Weighted cluster bounds for the Hubbard model on the sawtooth chain at n = 1

Spin-½ electrons move on an infinite one-dimensional lattice with sites A and B in each cell. Each cell's bonds, with the far end's cell offset in brackets, are of two types:
  α (base): A–A(1), with t = 1
  β (teeth): A–B, B–A(1), with t = 1.5
Coordination numbers are 4 for A, and 2 for B.

  H = −Σ_bonds t T_ij + Σ_sites U d_i,

with T_ij = Σ_σ (c†_iσ c_jσ + h.c.), n_i = n_i↑ + n_i↓ and d_i = n_i↑ n_i↓. Here U = 4. There is n = 1 electron per site, and e is the ground-state energy per site. How well do clusters of 2 to 8 sites, and stars, bound e from below?

Bounds are rounded outwards (lower ones down, upper ones up), and levels are rounded down unless marked “about”. Unless stated otherwise, gaps and percentages come from the printed numbers.

Single bonds. Sharing each site's terms equally among its bonds writes H − μ Σ n_i, with μ = 2, as a sum of two-site operators h.
  α, 1 per cell (1 = A, 2 = A): h = −T_12 + (d_1 + d_2) − 0.5(n_1 + n_2). Its covalent and even ionic singlets form [[−1, −2], [−2, 0]]. With N = 0 to 4 electrons the lowest levels are 0, −1.5, −0.5 − 0.5√17 ≥ −2.5616, −1.5 and 0.
  β, 2 per cell (1 = A, 2 = B): h = −1.5 T_12 + d_1 + 2 d_2 − 0.5 n_1 − n_2. Its covalent and even ionic singlets form [[−1.5, −3], [−3, 0]]. The levels are 0, −0.75 − 0.25√37 ≥ −2.2707, −0.75 − 0.75√17 ≥ −3.8424, −0.75 − 0.25√37 ≥ −2.2707 and 0.
A cell has ⟨Σ n_i⟩ = 2, so e ≥ [−2.5616 + 2 × (−3.8424) + 2 × 2]/2 = −3.1232.

Stars. Give each site its own terms, with μ = 2, and half of each of its bonds. Its neighbours then enter through a single orbital 2, with hopping ½√(Σt²).
  A: Σt² = 2 × 1² + 2 × 1.5², so h = −√1.625 T_12 + 4 d_1 − 2 n_1, with lowest levels 0, −1 − 0.25√42 ≥ −2.6202, −1 − 0.5√30 ≥ −3.7387, −1 − 0.25√42 ≥ −2.6202 and 0 for N = 0 to 4.
  B: Σt² = 2 × 1.5², so h = −√1.125 T_12 + 4 d_1 − 2 n_1, with lowest levels 0, −1 − 0.25√34 ≥ −2.4578, −1 − 0.5√22 ≥ −3.3453, −1 − 0.25√34 ≥ −2.4578 and 0 for N = 0 to 4.
So e ≥ [−3.7387 − 3.3453 + 2 × 2]/2 = −1.5420.

Upper bounds come from trial states. Uncorrelated sites, filled at random so as to minimize just the on-site terms, have energy 0. A Hartree–Fock state with no appreciable local spins and about equal densities on equivalent sites gives e ≤ −1.0892. Matrix-product states of bond dimension 16, 40 and 100 give e ≤ −1.2407, −1.2409 and −1.2410. A gap is the distance from a lower bound to −1.2410, relative to the energy 1.2410 gained over the uncorrelated sites.

Anderson's clusters. Averaging a ground state over the lattice's symmetries keeps its energy and gives equivalent terms equal means. So if a cluster operator h has the same total coefficient, for each type of term, as one cell of H − μ Σ n_i, then 2e − 2μ = ⟨h⟩, which is at least the lowest level λ of h over all sectors of particle number and Sᶻ. Each bound has its own best μ, and a cluster's means refer to a mixture of the lowest states of h with the right density. The table gives the lower bound on e when each total is shared equally, and when the shares are optimized. Sites are named by position, so B1 is site B of cell 1.
row | sites | shape | bonds | largest sector | equal weights | optimized | gap | seconds
(a) | A0 B0 A1 | triangle | 1α 2β | 9 | −1.3930 | −1.3930 | 12% | <0.1
(b) | A0 B0 A1 B1 | triangle, one dangling site | 1α 3β | 36 | −1.5877 | −1.3117 | 5.7% | 0.1
(c) | A0 B0 A1 B1 A2 | two triangles | 2α 4β | 100 | −1.3249 | −1.2887 | 3.8% | 0.1
(d) | A0 B0 A1 B1 A2 B2 | two triangles, one dangling site | 2α 5β | 400 | −1.4359 | −1.2752 | 2.8% | 0.6
(e) | A0 B0 A1 B1 A2 B2 A3 | three triangles | 3α 6β | 1225 | −1.2958 | −1.2607 | 1.6% | 0.8
(f) | A0 B0 A1 B1 A2 B2 A3 B3 | three triangles, one dangling site | 3α 7β | 4900 | −1.3763 | −1.2565 | 1.2% | 29
With equal weights (b), (d) and (f) each lose to some smaller cluster. Optimized, (c) with 5 sites beats every equal-weight row.

Number the sites as listed, from 1. Row (b) has bonds α 13, β 12 23 34. Its optimized weights, at μ = 3.45, round to
  h = −T_13 − 1.18 T_12 − 1.49 T_23 − 0.33 T_34 + 1.01 d_1 + 2.99 d_3 + 4.11 d_2 − 0.11 d_4 − 1.28 n_1 − 2.17 n_3 − 3.61 n_2 + 0.16 n_4.
With 0, 1, 2, … electrons the lowest levels are about 0.00, −5.16, −9.17, −9.518, −9.524, −9.528, −9.08, −7.99, −5.80. The proved minimum gives e ≥ [−9.5277 + 3.45 × 2]/2 ≥ −1.3139. A separate certificate, not shown, has less rounded coefficients, and its own minimum over all particle numbers gives −1.3117.

Row (c) has bonds α 13 35, β 12 23 34 45. Its optimized weights, at μ = 3.19, round to
  h = −(T_13 + T_35)/2 − 1.21(T_12 + T_45)/2 − 1.79(T_23 + T_34)/2 + 0.91(d_1 + d_5)/2 + 3.09 d_3 + 4(d_2 + d_4)/2 − 1.04(n_1 + n_5)/2 − 2.15 n_3 − 3.19(n_2 + n_4)/2.
The levels are about 0.00, −3.46, −6.25, −7.84, −8.958, −8.957, −8.83, −8.50, −7.92, −6.74, −4.76. The proved minimum gives e ≥ [−8.9585 + 3.19 × 2]/2 ≥ −1.2893. A separate certificate with less rounded coefficients gives −1.2887.

Row (d) has bonds α 13 35, β 12 23 34 45 56. Its optimized weights, at μ = 3.24, round to
  h = −0.42 T_13 − 0.58 T_35 − 0.4 T_12 − 0.61 T_23 − 0.91 T_34 − 0.88 T_45 − 0.2 T_56 + 0.34 d_1 + 2.24 d_3 + 1.42 d_5 + 1.41 d_2 + 2.5 d_4 + 0.09 d_6 − 0.42 n_1 − 1.76 n_3 − 1.06 n_5 − 1.25 n_2 − 2.01 n_4 + 0.02 n_6.
The levels are about 0.00, −3.39, −6.23, −7.74, −8.88, −8.991, −9.030, −9.022, −8.79, −8.38, −7.70, −6.54, −4.96. The proved minimum gives e ≥ [−9.0305 + 3.24 × 2]/2 ≥ −1.2753. A separate certificate with less rounded coefficients gives −1.2752.

Row (e) has bonds α 13 35 57, β 12 23 34 45 56 67. In its certificate, at μ = 3.17, h is the sum over rows of the coefficient times the average of the operators.
operators | equal share | mean at equal shares (uncertified) | optimized coefficient, rounded
T_ij on α bonds, total −1:
  T_13, T_57 | 2/3 | 0.32 | −0.41
  T_35 | 1/3 | 0.41 | −0.59
T_ij on β bonds, total −3:
  T_12, T_67 | 1/3 | 1.25 | −0.48
  T_23, T_56 | 1/3 | 1.12 | −0.86
  T_34, T_45 | 1/3 | 1.17 | −1.66
d_i on A, total 4:
  d_1, d_7 | 1/2 | 0.14 | 0.38
  d_3, d_5 | 1/2 | 0.15 | 3.62
d_i on B, total 4:
  d_2, d_6 | 2/3 | 0.17 | 1.77
  d_4 | 1/3 | 0.19 | 2.23
n_i on A, total −3.17:
  n_1, n_7 | 1/2 | 1.03 | −0.44
  n_3, n_5 | 1/2 | 0.93 | −2.73
n_i on B, total −3.17:
  n_2, n_6 | 2/3 | 1.01 | −1.33
  n_4 | 1/3 | 1.05 | −1.84
The levels are about 0.00, −3.12, −5.74, −6.81, −7.73, −8.39, −8.859, −8.861, −8.823, −8.70, −8.50, −7.95, −7.30, −6.07, −4.68. The proved minimum gives e ≥ [−8.8615 + 3.17 × 2]/2 ≥ −1.2608. A separate certificate with less rounded coefficients gives −1.2607. Equal weights let ⟨T_12⟩ exceed ⟨T_23⟩ by 0.13, and the optimum brings both to about 1.14.

Reweighting (e) gains 0.0351, or 64% of its gap at equal weights. By the unrounded bounds of separate runs, reweighting only n_i gives 11% of that gain, only T_ij gives 8% and only d_i gives 1%. Reweighting all but n_i gives 15%, all but T_ij gives 42% and all but d_i gives 29%.

The gap 0.0197 of (e) splits among the terms of H by the difference of their uncertified means:
term | coefficient per site | mean in the bound | in the best trial state | part of the gap
T_ij on α bonds | −0.5 | 0.46696 | 0.55085 | −0.0419
T_ij on β bonds | −1.5 | 1.13508 | 1.11245 | 0.0339
d_i on A | 2 | 0.15037 | 0.15195 | 0.0032
d_i on B | 2 | 0.18735 | 0.19960 | 0.0245

Result: −1.2565 ≤ e ≤ −1.2410, a gap of 1.2%. The lower bound comes from row (f), by a separate certificate that is not shown. The best mean-field energy found, −1.0892, is too high by 0.1518 to 0.1673.